Temple's inequality for Rydberg atoms with blockade on a cube

The bonds ⟨ij⟩ are 1–2, 1–4, 1–5, 2–3, 2–6, 3–4, 3–7, 4–8, 5–6, 5–8, 6–7, 7–8. Each atom is 0 or 1 (excited, at energy δ), and bonded atoms are never both excited. Each allowed flip has amplitude −g. Enclose the lowest eigenvalue E₀ for
  (a) g = 3; δ = −4
  (b) g = 1; δ = 2
  (c) g = 3; δ = 1

Bounds on energies and overlaps are rounded outwards (lower ones down, upper ones up). Percentages come from the rounded numbers as printed.

(a) No off-diagonal element is positive, so by Perron–Frobenius some ground state is nonnegative and has every symmetry. Up to the site permutations (1 2 3 7 8 5)(4 6), (1 3)(5 7) and (1 6)(4 7), the amplitudes (with their weights) are ψ₁ on 00000000 (1), ψ₂ on 10000000 (8), ψ₃ on 10100000 (12), ψ₄ on 10000010 (4), ψ₅ on 10100100 (8), ψ₆ on 10100101 (2). The weight w counts the configurations that share an amplitude. H is symmetric for the squared norm Σ wψ², and ⟨H⟩ = Σ wψ(Hψ)/Σ wψ². On the amplitudes, H acts as
  (Hψ)₁ = −24ψ₂
  (Hψ)₂ = −3ψ₁ − 4ψ₂ − 9ψ₃ − 3ψ₄
  (Hψ)₃ = −6ψ₂ − 8ψ₃ − 6ψ₅
  (Hψ)₄ = −6ψ₂ − 8ψ₄
  (Hψ)₅ = −9ψ₃ − 12ψ₅ − 3ψ₆
  (Hψ)₆ = −12ψ₅ − 16ψ₆

Delete row and column 5. What is left maps (5, 3, 2, 2, 1) to (−72, −51, −34, −34, −16), so none of its levels is below the smallest entry-by-entry ratio of the second vector to the first (Barta). By interlacing, the second level of these equations is at least β = −17. Then ⟨(H − E₀)(H − β)⟩ ≥ 0 gives E₀ ≥ ⟨H⟩ − σ²/(β − ⟨H⟩), for a state of variance σ² with ⟨H⟩ < β (Temple), while E₀ ≤ ⟨H⟩.

ψ = (1, 1, 1, 0, 2, 4) has Hψ = (−24, −16, −26, −6, −45, −88), and
  ⟨ψ|ψ⟩ = 1 + 8 + 12 + 32 + 32 = 85
  ⟨ψ|Hψ⟩ = −24 − 128 − 312 − 720 − 704 = −1888
  ⟨Hψ|Hψ⟩ = 576 + 2048 + 8112 + 144 + 16200 + 15488 = 42568
So ⟨H⟩ = −1888/85 ≤ −22.2117 and σ² = 42568/85 − (1888/85)² ≈ 7.4375. In terms of the three sums, Temple's bound is (β⟨ψ|Hψ⟩ − ⟨Hψ|Hψ⟩)/(β⟨ψ|ψ⟩ − ⟨ψ|Hψ⟩), so E₀ ≥ [−17·(−1888) − 42568]/[−17·85 + 1888] ≥ −23.6389.

ψ = (3, 3, 5, 1, 9, 16) has Hψ = (−72, −69, −112, −26, −201, −364), and
  ⟨ψ|ψ⟩ = 9 + 72 + 300 + 4 + 648 + 512 = 1545
  ⟨ψ|Hψ⟩ = −216 − 1656 − 6720 − 104 − 14472 − 11648 = −34816
  ⟨Hψ|Hψ⟩ = 5184 + 38088 + 150528 + 2704 + 323208 + 264992 = 784704
So ⟨H⟩ = −34816/1545 ≤ −22.5346 and σ² = 784704/1545 − (34816/1545)² ≈ 0.0896. Then E₀ ≥ [−17·(−34816) − 784704]/[−17·1545 + 34816] ≥ −22.5509. This state's squared overlap with the ground state is at least (β − ⟨H⟩)/(β − E₀) (Eckart), and so by the lower bound at least 0.997.

Hence −22.5509 ≤ E₀ ≤ −22.5346, a gap of 0.25% of the trial energy's depth below the best unsymmetrized configuration (at −16). Numerically (uncertified) E₀ ≈ −22.5422, so the lower bound has 53% of the slack.

(b) Now
  (Hψ)₁ = −8ψ₂
  (Hψ)₂ = −ψ₁ + 2ψ₂ − 3ψ₃ − ψ₄
  (Hψ)₃ = −2ψ₂ + 4ψ₃ − 2ψ₅
  (Hψ)₄ = −2ψ₂ + 4ψ₄
  (Hψ)₅ = −3ψ₃ + 6ψ₅ − ψ₆
  (Hψ)₆ = −4ψ₅ + 8ψ₆

Delete row and column 2. What is left maps (1, 1, 1, 1, 1) to (0, 2, 4, 2, 4), so β = 0.

ψ = (4, 1, 0, 0, 0, 0) has Hψ = (−8, −2, −2, −2, 0, 0), and
  ⟨ψ|ψ⟩ = 16 + 8 = 24
  ⟨ψ|Hψ⟩ = −32 − 16 = −48
  ⟨Hψ|Hψ⟩ = 64 + 32 + 48 + 16 = 160
So ⟨H⟩ = −48/24 = −2 and σ² = 160/24 − (48/24)² ≈ 2.6667. Then E₀ ≥ [−160]/[48] = −10/3 ≥ −3.3334.

ψ = (16, 5, 2, 2, 1, 0) has Hψ = (−40, −14, −4, −2, 0, −4), and
  ⟨ψ|ψ⟩ = 256 + 200 + 48 + 16 + 8 = 528
  ⟨ψ|Hψ⟩ = −640 − 560 − 96 − 16 = −1312
  ⟨Hψ|Hψ⟩ = 1600 + 1568 + 192 + 16 + 32 = 3408
So ⟨H⟩ = −1312/528 = −82/33 ≤ −2.4848 and σ² = 3408/528 − (1312/528)² ≈ 0.2801. Then E₀ ≥ [−3408]/[1312] = −213/82 ≥ −2.5976. This state's squared overlap with the ground state is at least 0.956.

Hence −2.5976 ≤ E₀ ≤ −2.4848, a gap of 4.5% of the trial energy's depth below the best unsymmetrized configuration (at 0). Numerically E₀ ≈ −2.5196, so the lower bound has 69% of the slack.

(c) Now
  (Hψ)₁ = −24ψ₂
  (Hψ)₂ = −3ψ₁ + ψ₂ − 9ψ₃ − 3ψ₄
  (Hψ)₃ = −6ψ₂ + 2ψ₃ − 6ψ₅
  (Hψ)₄ = −6ψ₂ + 2ψ₄
  (Hψ)₅ = −9ψ₃ + 3ψ₅ − 3ψ₆
  (Hψ)₆ = −12ψ₅ + 4ψ₆

Delete row and column 2. What is left maps (1, 2, 1, 3, 4) to (0, −14, 2, −21, −20), so β = −7.

ψ = (4, 2, 1, 1, 1, 1) has Hψ = (−48, −22, −16, −10, −9, −8), and
  ⟨ψ|ψ⟩ = 16 + 32 + 12 + 4 + 8 + 2 = 74
  ⟨ψ|Hψ⟩ = −192 − 352 − 192 − 40 − 72 − 16 = −864
  ⟨Hψ|Hψ⟩ = 2304 + 3872 + 3072 + 400 + 648 + 128 = 10424
So ⟨H⟩ = −864/74 = −432/37 ≤ −11.6756 and σ² = 10424/74 − (864/74)² ≈ 4.5435. Then E₀ ≥ [−7·(−864) − 10424]/[−7·74 + 864] = −2188/173 ≥ −12.6474.

ψ = (14, 7, 4, 3, 3, 2) has Hψ = (−168, −80, −52, −36, −33, −28), and
  ⟨ψ|ψ⟩ = 196 + 392 + 192 + 36 + 72 + 8 = 896
  ⟨ψ|Hψ⟩ = −2352 − 4480 − 2496 − 432 − 792 − 112 = −10664
  ⟨Hψ|Hψ⟩ = 28224 + 51200 + 32448 + 5184 + 8712 + 1568 = 127336
So ⟨H⟩ = −10664/896 = −1333/112 ≤ −11.9017 and σ² = 127336/896 − (10664/896)² ≈ 0.4636. Then E₀ ≥ [−7·(−10664) − 127336]/[−7·896 + 10664] = −6586/549 ≥ −11.9964. This state's squared overlap with the ground state is at least 0.981.

Hence −11.9964 ≤ E₀ ≤ −11.9017, a gap of 0.80% of the trial energy's depth below the best unsymmetrized configuration (at 0). Numerically E₀ ≈ −11.9228, so the lower bound has 78% of the slack.